Two-electron density-matrix bounds for PSiP⁻, (11e, 10o)

The model geometry is linear, with these bond lengths in Å: each Si–P 2.04. H is the Coulomb Hamiltonian of 11 electrons in the 10 natural orbitals of a ²B₃g CASSCF/cc-pVDZ solution, with 17 inner orbitals (6 ag, 1 b₂g, 1 b₃g, 5 b₁u, 2 b₂u, 2 b₃u) kept full. This finite model is defined by its integrals in double precision, and its lower bounds say nothing about the continuum.

Orbitals (D2h labels; main atomic weights):
1 (ag): σ(Si–P); P 3p 48%, Si 3s 47%
2 (b₃u): π(Si–P); P 3p 57%, Si 3p 43%
3 (b₁u): σ(Si–P); P 3p 66%, Si 3p 32%
4 (b₂g): nonbonding π; P 3p 98%
5 (b₂u): π(Si–P); P 3p 53%, Si 3p 46%
6 (b₃g): nonbonding π; P 3p 98%
7 (b₂u): π*(Si–P); Si 3p 53%, P 3p 47%
8 (b₃u): π*(Si–P); Si 3p 57%, P 3p 43%
9 (ag): σ*(Si–P); P 3p 49%, Si 3s 43%
10 (b₁u): σ*(Si–P); Si 3p 44%, P 3p 29%, non-valence 13%

The determinant Φ with occupations |2222210000⟩ and unpaired spins up lies at −970.3729 hartree. E is H's lowest doublet eigenvalue, in millihartree (mEh) from there, and −E will be called the correlation energy. How closely does each positivity condition bound E, and what does it forbid?

Energy bounds are rounded outwards (lower ones down, upper ones up). The gaps and percentages that follow come from the printed numbers, and are rounded down where marked ≥.

⟨H⟩ is linear in the one- and two-electron density matrices (the moments), so its minimum under conditions that every state obeys is a lower bound, here certified in interval arithmetic. The minimizing moments are called the optimum. With annihilators a, occupations n = a†a and their total N, ⟨B†B⟩ ≥ 0 for any linear combination B of monomials aa (D), a†a† (Q) or a†a (G). For aaa (T1) or a†aa (T2), the three-electron terms cancel in ⟨B†B + BB†⟩ ≥ 0. With S_z = S = 1/2, the sum rules are ⟨X(N↑ − 6)⟩ = ⟨X(N↓ − 5)⟩ = ⟨XS₊⟩ = 0 for X = 1 or a†a. They fix 15 ↑↑, 30 ↑↓ and 10 ↓↓ electron pairs, and 6, 20 and 10 hole pairs. The 1,048 distinct moments fill blocks of these sizes.
operators | Ag | B₁g | B₂g | B₃g | Au | B₁u | B₂u | B₃u
D, Q, ΔS_z = 0 | 18 | 10 | 12 | 12 | 8 | 16 | 12 | 12
D, Q, ΔS_z = ±1 | 4 | 5 | 6 | 6 | 4 | 8 | 6 | 6
G, ΔS_z = 0 | 36 | 20 | 24 | 24 | 16 | 32 | 24 | 24
G, ΔS_z = ±1 | 18 | 10 | 12 | 12 | 8 | 16 | 12 | 12
T1, ΔS_z = ±1/2 | 60 | 54 | 57 | 57 | 54 | 60 | 54 | 54
T1, ΔS_z = ±3/2 | 14 | 18 | 16 | 16 | 18 | 14 | 12 | 12
T2, ΔS_z = ±1/2 | 200 | 162 | 181 | 181 | 162 | 200 | 182 | 182
T2, ΔS_z = ±3/2 | 60 | 54 | 57 | 57 | 54 | 60 | 54 | 54

H couples Φ by V = 83 mEh to a function with occupations |2222111000⟩ that lies Δ = 332 above it, so those two alone reach about Δ/2 − √(V² + Δ²/4) = −20. Full CI (3,460 ²B₃g functions) gives a state Ψ with the leading weights |2222210000⟩ 0.860, |2222111000⟩ 0.030, |2221120100⟩ 0.014, |2222012000⟩ 0.0098, |2211210110⟩ 0.0080, |2122111100⟩ 0.0078 and occupations 1.972, 1.966, 1.956, 1.952, 1.899, 1.017, 0.086, 0.081, 0.056, 0.014. Another doublet lies only about 2.0 mEh higher, so an optimum may resemble a mixture of states more than Ψ. Ψ proves E ≤ −110.532 and is numerically exact, so a lower bound's gap to that is its own slack. Among cheaper upper bounds, CISD (92 functions) gives −97.5, CISDT (499 functions) gives −104.4 and CISDTQ (1,477 functions) gives −109.97, with excitations counted by orbital occupations.

In the ladder, Pauli caps each spin orbital at one electron. An eigenvalue is the least value of a condition's mean square over B with coefficients of norm 1, and the last column has those below −10⁻⁵ of the next two conditions, at each optimum.
conditions | E ≥ | gap | gap over −E | seconds | eigenvalues
D | −6207 | 6096.468 | 5516% | 1.5 | Q −4.5, G −25
D+Pauli | −5030 | 4919.468 | 4451% | 1.7 | Q −1.0, G −8.6
DQ | −1155 | 1044.468 | 945% | 1.9 | G −2.9, T1 −0.49
DG | −151.6 | 41.068 | 37% | 2.0 | Q −0.072, T1 −0.071
DQG | −139.7 | 29.168 | 26% | 2.7 | T1 −0.027, T2 −0.029
DQG+T1 | −127.44 | 16.908 | 15% | 5.6 | T2 −0.014
DQG+T2 | −112.474 | 1.942 | 1.8% | 31 | T1 −0.00049
DQG+T1+T2 | −112.474 | 1.942 | 1.8% | 40 | –

D alone lets orbital 3 [σ(Si–P)] hold 5.38 electrons, and Pauli closes 19% of the D gap.

The D+Pauli optimum violates Q, for example on orbital 6 [nonbonding π]. For B = a†₆↑a†₆↓, B†B = (1−n₆↑)(1−n₆↓) = 1 − n₆↑ − n₆↓ + n₆↑n₆↓ has the mean 0.008 in Ψ, but −1.000 in that optimum. In all, Q closes 79% of the D+Pauli gap. Imposing this inequality alone gains next to nothing.

The DQ optimum violates G, for example on orbitals 7, 8 [π*(Si–P)]. For B = a†₈↓a₇↓, B†B = n₇↓(1−n₈↓) = n₇↓ − n₇↓n₈↓ has the mean 0.026 in Ψ, but −0.704 in that optimum. In all, G closes 97% of the DQ gap. Imposing this inequality alone gives E ≥ −1147, or 0.8% of the gain from G. All of G on these 2 orbitals gives E ≥ −1135, or 2.0% of that gain.

The DG optimum violates Q, for example on orbitals 2 [π(Si–P)], 4 [nonbonding π], 5 [π(Si–P)] and 6 [nonbonding π]. Take B₁ = a†₄↓a†₆↓ and B₂ = a†₂↓a†₅↓.
rounded mean of | Ψ | DG
B₁†B₁ = (1−n₄↓)(1−n₆↓) = 1 − n₄↓ − n₆↓ + n₄↓n₆↓ | 0.015 | 0.051
B₂†B₂ = (1−n₂↓)(1−n₅↓) = 1 − n₂↓ − n₅↓ + n₂↓n₅↓ | 0.002 | 0.027
B₁†B₂ = a₆↓a₄↓a†₂↓a†₅↓ = a†₂↓a†₅↓a₆↓a₄↓ | 0.001 | 0.083
In the last column the cross term's size exceeds the Cauchy–Schwarz limit √(0.051×0.027) = 0.037. For B = B₁ − B₂, ⟨B†B⟩ = 0.051 + 0.027 − 2×0.083 = −0.088, against 0.015 in Ψ. In all, Q closes 29% of the DG gap. Imposing this 2×2 block alone gains next to nothing. All of Q on these 4 orbitals gives E ≥ −150.9, or 5.9% of the gain from Q.

The DQG optimum violates T1, for example on orbitals 2 [π(Si–P)], 4 [nonbonding π] and 8 [π*(Si–P)]. For B = a₈↓a₄↓a₂↓ (braces are anticommutators), {B†, B} = n₂↓n₄↓n₈↓ + (1−n₂↓)(1−n₄↓)(1−n₈↓) = 1 − n₂↓ − n₄↓ − n₈↓ + n₂↓n₄↓ + n₂↓n₈↓ + n₄↓n₈↓ has the mean 0.003 in Ψ, but −0.024 in that optimum. In all, T1 closes 42% of the DQG gap. Imposing this inequality alone gives E ≥ −139.3, or 3.3% of the gain from T1. All of T1 on these 3 orbitals gives E ≥ −139.0, or 5.7% of that gain.

The DQG optimum violates T2, for example on orbitals 2 [π(Si–P)], 4 [nonbonding π], 5 [π(Si–P)] and 7, 8 [π*(Si–P)]. Take B₁ = a†₅↓a₄↓a₂↓ and B₂ = a†₇↓a₈↓a₄↓.
rounded mean of | Ψ | DQG
{B₁†, B₁} = n₂↓n₄↓(1−n₅↓) + (1−n₂↓)(1−n₄↓)n₅↓ = n₅↓ + n₂↓n₄↓ − n₂↓n₅↓ − n₄↓n₅↓ | 0.064 | 0.032
{B₂†, B₂} = n₄↓(1−n₇↓)n₈↓ + (1−n₄↓)n₇↓(1−n₈↓) | 0.016 | −0.001
{B₁†, B₂} = −[n₄↓ + (1−n₄↓)]a†₂↓a†₇↓a₈↓a₅↓ = −a†₂↓a†₇↓a₈↓a₅↓ | 0.014 | 0.026
The last column's −0.001 for B₂ is already impossible, and the cross term makes it worse. For B = B₁ − B₂, ⟨B†B + BB†⟩ = 0.032 − 0.001 − 2×0.026 = −0.021, against 0.052 in Ψ. In all, T2 closes 93% of the DQG gap. Imposing this 2×2 block alone gains next to nothing. All of T2 on these 5 orbitals gives E ≥ −138.6, or 4.0% of the gain from T2.

The DQG+T1 optimum violates T2, for example on orbitals 2 [π(Si–P)], 4 [nonbonding π], 5 [π(Si–P)] and 7, 8 [π*(Si–P)]. Take B₁ = a†₇↓a₄↑a₂↑ and B₂ = a†₅↓a₈↑a₄↑.
rounded mean of | Ψ | DQG+T1
{B₁†, B₁} = n₂↑n₄↑(1−n₇↓) + (1−n₂↑)(1−n₄↑)n₇↓ = n₇↓ + n₂↑n₄↑ − n₂↑n₇↓ − n₄↑n₇↓ | 0.9356 | 0.9216
{B₂†, B₂} = n₄↑(1−n₅↓)n₈↑ + (1−n₄↑)n₅↓(1−n₈↑) | 0.0056 | 0.0038
{B₁†, B₂} = −[n₄↑ + (1−n₄↑)]a†₂↑a†₅↓a₈↑a₇↓ = −a†₂↑a†₅↓a₈↑a₇↓ | −0.0555 | −0.0700
In the last column the cross term's size exceeds the Cauchy–Schwarz limit √(0.9216×0.0038) = 0.0592. For B = B₁ + 10B₂, ⟨B†B + BB†⟩ = 0.9216 + 100×0.0038 − 20×0.0700 = −0.0984, against 0.3856 in Ψ. In all, T2 closes 89% of the DQG+T1 gap. Imposing this 2×2 block alone gains next to nothing. All of T2 on these 5 orbitals gives E ≥ −127.37, or 0.5% of the gain from T2.

The optima's moments, here and above, are uncertified. In this selection, n with no arrow counts both spins, and S is an orbital's spin.
rounded mean of | Ψ | DQG+T1+T2 | DQG+T1 | DQG | DQ
n₁ | 1.972 | 1.969 | 1.964 | 1.954 | 1.207
n₂ | 1.966 | 1.949 | 1.917 | 1.912 | 1.281
n₃ | 1.956 | 1.954 | 1.949 | 1.951 | 1.042
n₄ | 1.952 | 1.786 | 1.594 | 1.529 | 1.059
n₅ | 1.899 | 1.904 | 1.901 | 1.907 | 1.310
n₆ | 1.017 | 1.180 | 1.377 | 1.431 | 1.074
n₇ | 0.086 | 0.093 | 0.106 | 0.115 | 1.092
n₈ | 0.081 | 0.089 | 0.101 | 0.106 | 1.121
n₉ | 0.056 | 0.059 | 0.074 | 0.069 | 1.029
n₁₀ | 0.014 | 0.015 | 0.018 | 0.025 | 0.785
a†₇↑a†₇↓a₅↓a₅↑ | −0.099 | −0.096 | −0.104 | −0.107 | −0.065
a†₈↑a†₈↓a₄↓a₄↑ | −0.079 | −0.069 | −0.072 | −0.073 | 0.043
a†₈↑a†₈↓a₂↓a₂↑ | −0.072 | −0.078 | −0.100 | −0.103 | −0.194
S₄·S₈ | −0.021 | −0.022 | −0.021 | −0.020 | 0.029
S₆·S₇ | −0.018 | −0.019 | −0.020 | −0.018 | 0.023

So −112.474 ≤ E ≤ −110.532. CISD provably holds at least 97.5/139.7 ≥ 69.7% of the correlation energy by DQG, and 97.5/112.474 ≥ 86.6% by DQG+T1+T2.